The bottom of a frustrated band on an infinite decorated chain of four sites per cell

The operator cᵢ† puts a particle on site i. H is the sum of h over all shifts of the site numbers by multiples of 4. Enclose the lowest one-particle energy E₀ for
  (a) h = (−2c₁†c₄ − 2c₂†c₄ − 2c₂†c₇ + c₃†c₄ − c₃†c₅ − c₄†c₅ + h.c.) + c₁†c₁
  (b) h = (c₁†c₄ + 2c₂†c₄ − 2c₂†c₇ + 2c₃†c₄ + 2c₃†c₅ − 2c₄†c₅ + h.c.) + 2c₁†c₁ + 2c₂†c₂ + 2c₃†c₃
  (c) h = (−c₁†c₄ + c₂†c₄ + c₂†c₇ − c₃†c₄ − c₃†c₅ + c₄†c₅ + h.c.) + 2c₂†c₂
  (d) h = (−2c₁†c₄ − c₂†c₄ + 2c₂†c₇ − c₃†c₄ − 2c₃†c₅ − c₄†c₅ + h.c.)

Bounds, including intermediate ones, are rounded outwards (lower ones down, upper ones up). Percentages come from the rounded numbers as printed.

(a) For amplitudes that gain a phase z = exp(ik) per cell, H becomes
  [1, 0, −z⁻¹, −2 − z⁻¹]
  [0, 0, −2z, −2]
  [−z, −2z⁻¹, 0, 1]
  [−2 − z, −2, 1, 0]
Making every hopping negative can only lower E₀, as replacing ψ by |ψ| shows. The least ratio Hψ/ψ of any positive ψ is then a lower bound (Barta). With all hoppings negative and z = 1, (3, 3, 3, 4) goes to (−12, −14, −13, −18), so E₀ ≥ −14/3 ≥ −4.67.

With the true signs, and x = cos k in [−1, 1], the leading minors of H + 3.7 are
  4.7
  17.39
  41.843
  −32x² + 5.64x + 46.8191 ≥ 9.1791, least at x = −1
The last is never negative and the others are positive, so by Sylvester's criterion E₀ ≥ −3.7. But det(H + 3.6) = −32x² + 7.36x + 35.0176 is −4.3424 at x = −1, so a level lies below −3.6.

Hence −3.7 ≤ E₀ ≤ −3.6, a gap of 2.6% of the upper bound's depth below the spectrum's mean (at 1/4). Numerically (uncertified) E₀ ≈ −3.6334, so the lower bound has 67% of the slack.

(b) Now H(z) is
  [2, 0, 2z⁻¹, 1 − 2z⁻¹]
  [0, 2, −2z, 2]
  [2z, −2z⁻¹, 2, 2]
  [1 − 2z, 2, 2, 0]
With all hoppings negative and z = 1, (4, 3, 4, 6) goes to (−18, −14, −18, −26), so E₀ ≥ −14/3 ≥ −4.67.

With the true signs, the leading minors of H + 3.7 are
  5.7
  32.49
  139.593
  32x² + 36.36x + 22.9241 ≥ 12.5955, least at x ≈ −0.568
So E₀ ≥ −3.7. But det(H + 3.6) = 32x² + 32.64x − 6.3424 is −14.6624 at x = −0.5, so a level lies below −3.6.

Hence −3.7 ≤ E₀ ≤ −3.6, a gap of 2.0% of the upper bound's depth below the spectrum's mean (at 3/2). Numerically E₀ ≈ −3.6549, so the upper bound has 55% of the slack.

(c) Now H(z) is
  [0, 0, −z⁻¹, −1 + z⁻¹]
  [0, 2, z, 1]
  [−z, z⁻¹, 0, −1]
  [−1 + z, 1, −1, 0]
With all hoppings negative and z = 1, (8, 4, 7, 9) goes to (−25, −8, −21, −27), so E₀ ≥ −25/8 ≥ −3.13.

With the true signs, the leading minors of H + 2.2 are
  2.2
  9.24
  13.928
  −4x² + 5.68x + 11.4816 ≥ 1.8016, least at x = −1
So E₀ ≥ −2.2. But det(H + 2.1) = −4x² + 4.82x + 7.9101 is −0.9099 at x = −1, so a level lies below −2.1.

Hence −2.2 ≤ E₀ ≤ −2.1, a gap of 3.8% of the upper bound's depth below the spectrum's mean (at 1/2). Numerically E₀ ≈ −2.1363, so the lower bound has 64% of the slack.

(d) Now H(z) is
  [0, 0, −2z⁻¹, −2 − z⁻¹]
  [0, 0, 2z, −1]
  [−2z, 2z⁻¹, 0, −1]
  [−2 − z, −1, −1, 0]
With all hoppings negative and z = 1, (7, 4, 6, 7) goes to (−33, −19, −29, −31), so E₀ ≥ −29/6 ≥ −4.84.

With the true signs, the leading minors of H + 4.2 are
  4.2
  17.64
  40.488
  32x² − 63.36x + 37.7696 ≥ 6.4064, least at x = 0.99
So E₀ ≥ −4.2. But det(H + 4.1) = 32x² − 59.64x + 22.0261 is −5.7299 at x = 0.9, so a level lies below −4.1.

Hence −4.2 ≤ E₀ ≤ −4.1, a gap of 2.4% of the upper bound's depth below the spectrum's mean (at 0). Numerically E₀ ≈ −4.1489, so the lower bound has 51% of the slack.